Lower bounds from smaller clusters, for t t d̄ μ⁻

Four point charges move in continuous three-dimensional space, with H = Σ pᵢ²/2mᵢ + Σᵢ<ⱼ qᵢqⱼ/rᵢⱼ and ħ = 1. Particles 1 to 4 are t, t, d̄, μ⁻, with charges +1, +1, −1, −1 and masses 26.58, 26.58, 17.75, 1 in muon masses, so that energies are in muonic hartree. Only Coulomb forces act, and nothing decays. E is the bottom of the spectrum, at zero total momentum, with identical particles symmetric in space. Labels such as 13 name groups of particles. Bound E by splitting H.

Bounds are rounded outwards (lower ones down, upper ones up), with the hydrogen molecules' inverse masses rounded down. Gaps, and percentages of them, come from the printed numbers.

If H is split into pieces, E is at least the sum of their ground energies. An attraction −g/r with kinetic energy νk²/2, where the momentum k is conjugate to the separation, has the ground energy −g²/(2ν). An isolated pair has ν = 1/mᵢ + 1/mⱼ:
attracting pairs | g | ν | energy alone
13, 23 | 1 | 1/26.58 + 1/17.75 | −5.321
14, 24 | 1 | 1/26.58 + 1 | −0.4819

Drop the repulsions (12, 34) and divide each particle's kinetic energy equally among its attractions. Rounded down, the pairs get ν₁₃ = ν₂₃ = 0.04698; ν₁₄ = ν₂₄ = 0.5188, so E ≥ −½[2 × 1/0.04698 + 2 × 1/0.5188] ≥ −23.214. Better, particle 1 gives all to 13; 2 gives all to 23; 3 gives 0.5 to 13 and 0.5 to 23; 4 gives 0.5 to 14 and 0.5 to 24. Then ν₁₃ = ν₂₃ = 0.06579; ν₁₄ = ν₂₄ = 0.5, and E ≥ −½[2 × 1/0.06579 + 2 × 1/0.5] ≥ −17.200.

At zero total momentum p₁ can be eliminated, and any combination Σcₙpₙ with cⱼ − cᵢ = 1 (and c₁ = 0) is conjugate to the separation of i and j. A semidefinite program picks
k₁₃ = 0.666p₂ + p₃ + 0.467p₄, ν₁₃ = 0.0844
k₁₄ = 0.018p₂ + 0.012p₃ + p₄, ν₁₄ = 0.516
k₂₃ = −0.666p₂ + 0.334p₃ − 0.199p₄, ν₂₃ = 0.0844
k₂₄ = −0.018p₂ − 0.005p₃ + 0.982p₄, ν₂₄ = 0.516
To three decimals, Σνk² is 0.075p₂² + 0.094p₃² + 1.035p₄² + 0.075p₂·p₃ + 0.075p₂·p₄ + 0.075p₃·p₄, and twice the kinetic energy is 0.075p₂² + 0.094p₃² + 1.038p₄² + 0.075p₂·p₃ + 0.075p₂·p₄ + 0.075p₃·p₄. Unrounded, the latter minus the former is positive semidefinite. So E ≥ −½[2 × 1/0.0844 + 2 × 1/0.516] ≥ −13.787.

A triple can also keep part of a repulsion. Each takes a positive part of the kinetic form, which fixes its three ν (rounded here, with their shares of the isolated values; the rest of each is spent in triples that lack that pair). Its energy is at least inf (hφ)/φ for its Hamiltonian h and any φ > 0 (Barta). Here log φ is a polynomial of 255 terms in compactified distances, and Bernstein expansions verify the infimum. With optimized shares:
134 (and likewise 234): potential −0.13/r₁₃ − 0.74/r₁₄ + 0.5/r₃₄, with ν₁₃ = 0.01392 (15%), ν₁₄ = 0.38890 (37%), ν₃₄ = 0.31202 (30%). Its pair 14 alone would have −0.7040, and the triple is above −0.7582.
123: potential −0.87/r₁₃ − 0.87/r₂₃ + 0.96/r₁₂, with ν₁₃ = 0.07994 (85%), ν₂₃ = 0.07994 (85%), ν₁₂ = 0.04459 (59%). Its pair 13 alone would have −4.734, and the triple is above −4.7855.
124: potential −0.26/r₁₄ − 0.26/r₂₄ + 0.04/r₁₂, with ν₁₄ = 0.3340 (32%), ν₂₄ = 0.3340 (32%), ν₁₂ < 0.0001. Its pair 14 alone would have −0.1012, and the triple is above −0.2894.
So E ≥ −2 × 0.7582 − 4.7855 − 0.2894 ≥ −6.592.

Alternatively, keep all six forces. At each distance R of its nuclei, a hydrogen molecule's electrons lie above the clamped curve W(R), which includes 1/R and is bounded below separately. Let −ε(s) be the resulting lower bound on the nuclear motion sk²/2 + W, so that ε(0) = 1.1746. Let 3 and 4 play the molecule's electrons, with an inverse mass of at least a = 0.05633, and keep only the relative motion of 1 and 2, whose inverse masses, rounded down, add up to ν = 0.07524. Scaling gives s = ν/a ≥ 1.3, and E ≥ −ε/a = −1.0118/0.05633 ≥ −17.963. Better, give a share θ of the whole potential to this molecule, with a = 0.05633, and the rest to a second, of opposite charges, in which 1 and 2 play the electrons, with inverse mass b = 0.03649. What is left lets the nuclei vibrate with s = (0.07524 − 2b)/a ≥ 0.04 and (1.05633 − 2a)/b ≥ 25. So E ≥ −1.1181θ²/a − 1.0118(1 − θ)²/b, whose maximum, near θ = 0.583, is at least −11.569. The value ε = 1.0118 isn't set by the well, but is all that is proved about W beyond R = 170.

From above, 200 correlated Gaussians give E ≤ −6.088, in ball arithmetic. Relative to that energy:
pieces | E ≥ | gap | seconds
pairs, equal shares | −23.214 | 281% | –
pairs, tuned shares | −17.200 | 183% | –
pairs, mixed momenta | −13.787 | 126% | 0.04
triples | −6.592 | 8.3% | 130
one hydrogen molecule | −17.963 | 195% | –
two hydrogen molecules | −11.569 | 90% | –
Thus −6.592 ≤ E ≤ −6.088, from the row for triples. Triples close 93% of the gap that pairs leave.

The rest is uncertified. The triples' own trial energies add up to −6.419, so up to about 34% of their gap comes from bounding them, and the rest from the splitting. In the Gaussian state the repulsion is 3.44 (12) and 0.923 (34), or 57% of the pairs' gap of 7.699. Each triple's mean in that state exceeds its bound. The last column is the loss, relative to |E|, of the best splitting without that triple and its copies.
triple | mean | excess, over all copies | loss without it
134 (×2) | −0.5927 | 0.3310 | 16%
123 | −4.7066 | 0.0789 | 91%
124 | −0.1971 | 0.0923 | 1.2%

The relaxations' optimal ⟨1/r⟩, beside the Gaussian state's:
pairs | coupling | pairs' optimum | triples' optimum | Gaussians
12 | +1 | dropped | 1.3 | 3.44
13, 23 | −1 | 11.8 | 6.1 | 7.32
14, 24 | −1 | 1.94 | 1.2 | 0.946
34 | +1 | dropped | 0.51 | 0.923